Confining the equilibrium size of ¹A₁g in two electrons on charges 3/2, 1/2, 1/2, 1/2 and 1/2 (centred square)

Two electrons move in the continuum around fixed point charges: X(2), X(3), X(4) and X(5) go round a square, at a distance R from X(1) at its centre. In atomic units Ĥ = h₁ + h₂ + 1/r₁₂ + C/R, with h = −∇²/2 − (3/2)/r_X(1) − (1/2)/r_X(2) − (1/2)/r_X(3) − (1/2)/r_X(4) − (1/2)/r_X(5). Here C/R is the centres' exact repulsion, so C is 4·(3/4)/1 + 4·(1/4)/1.414 + 2·(1/4)/2 ≈ 3.957. The point group is D4h, with X(1) at (0, 0, 0)R and X(2) at (1.00, 0, 0)R and the others placed by symmetry. E(R) is the lowest level in ¹A₁g (totally symmetric). Where is its minimum, with the shape held fixed?

Bounds are rounded outwards (lower ones down, upper ones up), C is rounded down in the bound for small R, and each chord's constant term comes from its rounded slope. Gaps and the percentage come from the printed numbers, and the gaps are rounded up.

At each size, h is replaced by certified lower bounds on its levels, and 1/r₁₂ by the smaller (Q r₁₂ Q)⁻¹ on a set Q of orbital pairs. That is Bazley's lower bound on E, and it also gives a ρ below the next level. A normalized ψ of K correlated Gaussians gives the upper bound λ, with residual r = (Ĥ − λ)ψ. For a shift c that makes Ĥ + c positive, (Ĥ − E)(Ĥ − ρ)/(Ĥ + c) ≥ 0. This weighted form of Temple's inequality puts E within the gap μ(ρ + c)/(ρ − λ) of λ, for a certified μ ≥ ⟨r|(Ĥ + c)⁻¹|r⟩, rounded up far enough to cover the rounding of λ. An uncertified scan with a small basis locates the well and guides the choice of sizes. At R = 3.27, where ρ = −1.012 and c = 6.39:

K | λ | weighted gap
8 | −1.4756 | 0.00812·5.378/0.4636 ≤ 0.0942
16 | −1.4787 | 0.00124·5.378/0.4667 ≤ 0.0143
32 | −1.47921 | 0.000114·5.378/0.46721 ≤ 0.00132
64 | −1.4792524 | 8.22×10⁻⁶·5.378/0.4672524 ≤ 0.0000947
128 | −1.47925530 | 5.36×10⁻⁷·5.378/0.46725530 ≤ 0.00000617

The well's lowest upper bound is U = −1.47925530, at R = 3.27. Other sizes, each with its own c, can do with fewer Gaussians where they lie well above that:

R | Bazley | ρ | K | λ | weighted gap | best lower bound L | seconds
0.6 | 0.3124 | 2.188 | 8 | 0.3663 | 0.00959·7.593/1.8217 ≤ 0.0400 | 0.3263 | 8.6
1.3 | −1.2845 | −0.131 | 16 | −1.24943 | 0.00127·5.626/1.11843 ≤ 0.00639 | −1.25582 | 9.4
2 | −1.4774 | −0.668 | 32 | −1.444201 | 0.000142·5.354/0.776201 ≤ 0.000980 | −1.445181 | 13
2.45 | −1.5055 | −0.836 | 64 | −1.4706012 | 9.87×10⁻⁶·5.349/0.6346012 ≤ 0.0000832 | −1.4706844 | 27
2.73 | −1.5133 | −0.911 | 64 | −1.4764350 | 9.43×10⁻⁶·5.24/0.5654350 ≤ 0.0000874 | −1.4765224 | 28
2.9 | −1.5152 | −0.947 | 64 | −1.4781202 | 8.47×10⁻⁶·5.289/0.5311202 ≤ 0.0000844 | −1.4782046 | 26
3.02 | −1.5165 | −0.970 | 128 | −1.47878433 | 6.05×10⁻⁷·5.32/0.50878433 ≤ 0.00000633 | −1.47879066 | 88
3.1 | −1.5167 | −0.984 | 128 | −1.47904666 | 5.32×10⁻⁷·5.34/0.49504666 ≤ 0.00000574 | −1.47905240 | 90
3.155 | −1.5172 | −0.993 | 128 | −1.47916018 | 5.73×10⁻⁷·5.353/0.48616018 ≤ 0.00000631 | −1.47916649 | 93
3.19 | −1.5173 | −0.998 | 128 | −1.47920793 | 5.95×10⁻⁷·5.362/0.48120793 ≤ 0.00000663 | −1.47921456 | 91
3.215 | −1.5176 | −1.003 | 128 | −1.47923150 | 5.31×10⁻⁷·5.367/0.47623150 ≤ 0.00000599 | −1.47923749 | 87
3.23 | −1.5176 | −1.004 | 128 | −1.47924166 | 5.50×10⁻⁷·5.371/0.47524166 ≤ 0.00000622 | −1.47924788 | 84
3.27 | −1.5187 | −1.012 | 128 | −1.47925530 | 5.36×10⁻⁷·5.378/0.46725530 ≤ 0.00000617 | −1.47926147 | 110
3.33 | −1.5187 | −1.020 | 128 | −1.47924244 | 4.90×10⁻⁷·5.392/0.45924244 ≤ 0.00000576 | −1.47924820 | 84
3.345 | −1.5188 | −1.023 | 128 | −1.47923361 | 4.89×10⁻⁷·5.395/0.45623361 ≤ 0.00000579 | −1.47923940 | 75
3.367 | −1.5186 | −1.025 | 128 | −1.47921695 | 4.30×10⁻⁷·5.4/0.45421695 ≤ 0.00000512 | −1.47922207 | 79
3.4 | −1.5187 | −1.030 | 128 | −1.47918416 | 4.57×10⁻⁷·5.407/0.44918416 ≤ 0.00000551 | −1.47918967 | 86
3.45 | −1.5184 | −1.036 | 128 | −1.47911841 | 4.86×10⁻⁷·5.418/0.44311841 ≤ 0.00000595 | −1.47912436 | 85
3.52 | −1.5185 | −1.044 | 128 | −1.47899835 | 4.48×10⁻⁷·5.432/0.43499835 ≤ 0.00000560 | −1.47900395 | 73
3.61 | −1.5191 | −1.055 | 128 | −1.47880510 | 4.67×10⁻⁷·5.449/0.42380510 ≤ 0.00000601 | −1.47881111 | 79
3.74 | −1.5189 | −1.068 | 128 | −1.47846962 | 4.96×10⁻⁷·5.474/0.41046962 ≤ 0.00000662 | −1.47847624 | 81
3.9 | −1.5189 | −1.084 | 64 | −1.4779971 | 7.02×10⁻⁶·5.502/0.3939971 ≤ 0.0000981 | −1.4780952 | 31
4.12 | −1.5185 | −1.102 | 64 | −1.4773059 | 6.37×10⁻⁶·5.538/0.3753059 ≤ 0.0000940 | −1.4773999 | 32
4.4 | −1.5182 | −1.121 | 64 | −1.4764283 | 5.16×10⁻⁶·5.58/0.3554283 ≤ 0.0000811 | −1.4765094 | 32
4.8 | −1.5174 | −1.142 | 64 | −1.4752796 | 4.37×10⁻⁶·5.434/0.3332796 ≤ 0.0000713 | −1.4753509 | 34
5.3 | −1.5169 | −1.161 | 64 | −1.4740819 | 3.41×10⁻⁶·5.493/0.3130819 ≤ 0.0000599 | −1.4741418 | 32
5.9 | −1.5167 | −1.177 | 64 | −1.4729678 | 2.95×10⁻⁶·5.553/0.2959678 ≤ 0.0000554 | −1.4730232 | 32

Scaling lengths by R turns R²Ĥ into a kinetic energy plus R times a fixed potential, so R²E is concave and lies above its chords. Between sizes a and b, R²(E − U) is therefore at least its own chord less |U|(R − a)(b − R). Give each size with L > U the reach w = R√((L − U)/|U|), rounded down. By Cauchy–Schwarz, E stays above U between two sizes whose reaches add up to more than the step between them:

R | L − U | w | w + next w, against the step
0.6 | 1.80555530 | 0.662 | 1.167 > 0.7
1.3 | 0.22343530 | 0.505 | 0.808 > 0.7
2 | 0.03407430 | 0.303 | 0.489 > 0.45
2.45 | 0.00857090 | 0.186 | 0.303 > 0.28
2.73 | 0.00273290 | 0.117 | 0.1942 > 0.17
2.9 | 0.00105070 | 0.0772 | 0.1307 > 0.12
3.02 | 0.00046464 | 0.0535 | 0.0898 > 0.08
3.1 | 0.00020290 | 0.0363 | 0.0607 > 0.055
3.155 | 0.00008881 | 0.0244 | 0.0411 > 0.035
3.19 | 0.00004074 | 0.0167 | 0.0278 > 0.025
3.215 | 0.00001781 | 0.0111 | 0.01833 > 0.015
3.23 | 0.00000742 | 0.00723 | —
3.27 | −0.00000617 | no reach | —
3.33 | 0.00000710 | 0.00729 | 0.01819 > 0.015
3.345 | 0.00001590 | 0.0109 | 0.0268 > 0.022
3.367 | 0.00003323 | 0.0159 | 0.0385 > 0.033
3.4 | 0.00006563 | 0.0226 | 0.055 > 0.05
3.45 | 0.00013094 | 0.0324 | 0.0782 > 0.07
3.52 | 0.00025135 | 0.0458 | 0.1083 > 0.09
3.61 | 0.00044419 | 0.0625 | 0.1483 > 0.13
3.74 | 0.00077906 | 0.0858 | 0.1948 > 0.16
3.9 | 0.00116010 | 0.109 | 0.254 > 0.22
4.12 | 0.00185540 | 0.145 | 0.334 > 0.28
4.4 | 0.00274590 | 0.189 | 0.435 > 0.4
4.8 | 0.00390440 | 0.246 | 0.557 > 0.5
5.3 | 0.00511350 | 0.311 | 0.693 > 0.6
5.9 | 0.00623210 | 0.382 | —

For small R, uniting the centres and dropping the electrons' repulsion (1s², charge 7/2) gives E ≥ −12.25 + 3.9571/R, which is at least 0.94 up to R = 0.3. Its reach there is 0.383, and 1.045 > 0.3 joins it to R = 0.6. Over R ≤ 5.9, then, E is lowest between R = 3.23 and 3.33 (±1.5%), which proves a local minimum. The chords there, rounded down to R²E ≥ 15.63569836 − 9.61874414R and 16.09980642 − 9.76067321R, keep E above −1.4793110 and −1.4793772, so that minimum is in [−1.4793772, −1.47925530]. Reaching R = 5.9 from there costs at least 0.00623210. Bazley's bounds alone do not exceed U on both sides, at these sizes.